Thermal correlation of the spin-½ XY ferromagnet in a field on the square-kagome lattice at T = 10

The infinite square-kagome lattice has sites A to F in each cell (x,y). The bonds are A–B, A–C, A–D, A–F(0,−1), B–C(1,0), B–E, B–F(0,−1), C–D, C–E(−1,0), D–E, D–F, E–F and their translates, where a bare letter means cell 0. Each site has Pauli matrices X, Y, Z, and H is the sum of −XᵢXⱼ − YᵢYⱼ over bonds and −2 Zᵢ over sites. Bound ⟨X₁X₂⟩, where spin 1 is on A and spin 2 is on B, in any equilibrium state at temperature T = 10 that has all of H's symmetries.

Bounds are rounded outwards (lower ones down, upper ones up), unless marked "about". Gaps come from the printed numbers.

In equilibrium no local operator a can lower the free energy, which gives the energy–entropy balance ⟨a†[H,a]⟩/T ≥ ⟨a†a⟩ ln(⟨a†a⟩/⟨aa†⟩). The right side is convex, and so at least its tangent (1 + t)⟨a†a⟩ − c⟨aa†⟩ whenever c ≥ eᵗ.

Number the nearby sites 3 = C, 4 = D, 5 = F(0,−1), 6 = C(1,0), 7 = E. Then [H, X₁] = 2iZ₁Y₂ + 2iZ₁Y₃ + 2iZ₁Y₄ + 2iZ₁Y₅ − 4iY₁ and [H, Z₁] = 2iY₁X₂ − 2iX₁Y₂ + 2iY₁X₃ − 2iX₁Y₃ + 2iY₁X₄ − 2iX₁Y₄ + 2iY₁X₅ − 2iX₁Y₅, and so on. Symmetry, with complex conjugation, reduces the averages needed below to m₁ = ⟨X₁X₂⟩, m₂ = ⟨Z₁Z₂⟩, m₃ = ⟨X₁X₃⟩, m₄ = ⟨X₂X₃⟩ and m₅ = ⟨X₂X₄⟩. Each inequality is scaled to whole numbers.

For a lower bound:
a = X₁X₂ + Y₁Y₂ − Z₁Z₂ has ⟨a†a⟩ = 3 + 4m₁ − 2m₂, ⟨aa†⟩ = 3 + 4m₁ − 2m₂ and ⟨a†[H,a]⟩ = 16m₁ + 48m₃ + 16m₄ + 16m₅, and with t = 0, c = 1 gives m₁ + 3m₃ + m₄ + m₅ ≥ 0.
a = Z₂ − iX₁Y₂ + iY₁X₂ − Z₁ has ⟨a†a⟩ = 4 − 8m₁ − 4m₂, ⟨aa†⟩ = 4 + 8m₁ − 4m₂ and ⟨a†[H,a]⟩ = −16 + 48m₁ + 16m₂ + 16m₃ − 16m₄ − 16m₅, and with t = 1/2, c = 5/3 gives −7 + 226m₁ + 7m₂ + 12m₃ − 12m₄ − 12m₅ ≥ 0.
The positive operator (1 − X₂X₅)(1 − X₁X₅) gives 1 + m₁ − 2m₃ ≥ 0.
Added with weights 9, 1, 19, these make 12 + 254m₁ + 7m₂ + m₃ − 3m₄ − 3m₅ ≥ 0. As no m exceeds 1 in size, m₁ ≥ −13/127, about −0.102.

For an upper bound:
a = X₁X₂ + Y₁Y₂ + Z₁Z₂ has ⟨a†a⟩ = 3 − 4m₁ − 2m₂, ⟨aa†⟩ = 3 − 4m₁ − 2m₂ and ⟨a†[H,a]⟩ = 16m₁ + 16m₃ − 16m₄ − 16m₅, and with t = 0, c = 1 gives m₁ + m₃ − m₄ − m₅ ≥ 0.
a = X₂ + X₁Z₂ + iY₁ + iZ₁Y₂ has ⟨a†a⟩ = 4 − 4m₂, ⟨aa†⟩ = 4 + 4m₂ and ⟨a†[H,a]⟩ = 32m₃, and with t = 1/2, c = 5/3 gives 5 + 95m₂ + 24m₃ ≥ 0.
a = Z₂ + iX₁Y₂ − iY₁X₂ − Z₁ has ⟨a†a⟩ = 4 + 8m₁ − 4m₂, ⟨aa†⟩ = 4 − 8m₁ − 4m₂ and ⟨a†[H,a]⟩ = 16 + 48m₁ − 16m₂ + 48m₃ + 16m₄ + 16m₅, and with t = 1, c = 11/4 gives 23 − 166m₁ − 23m₂ + 24m₃ + 8m₄ + 8m₅ ≥ 0.
The positive operator (1 − X₂X₅)(1 − X₁X₅) gives 1 + m₁ − 2m₃ ≥ 0.
Added with weights 31, 1, 4, 73, these make 170 − 560m₁ + 3m₂ + 5m₃ + m₄ + m₅ ≥ 0. As no m exceeds 1 in size, m₁ ≤ 9/28, about 0.321.

Imposing this for every a on k connected sites, at 12 equally spaced t up to ±0.6875, with stationarity and positive density matrices on k + 1 sites, is a semidefinite program. Gaps are relative to the last interval's midpoint, 0.109.
k | shapes of k sites | unknown averages | m₁ ≥ | m₁ ≤ | gap | time
1 | 2 | 6 | −0.836 | 1.000 | 1684% | 0.1 s
2 | 2 | 35 | 0.027 | 0.179 | 139% | 0.3 s
3 | 6 | 199 | 0.067 | 0.150 | 76% | 11 s

At k = 3, the range is [−0.708, 0.708] without the balance inequalities, [0.061, 0.440] with only the negative t, [0.058, 0.150] with only the positive t, and [0.065, 0.154] with four t up to ±0.5625. Leaving out stationarity changes neither end by as much as 0.001. At other temperatures, with the t spaced to suit, it is [0.023, 0.028] at T = 40, [0.043, 0.062] at T = 20, [0.065, 0.373] at T = 5 and [0.031, 0.604] at T = 5/2.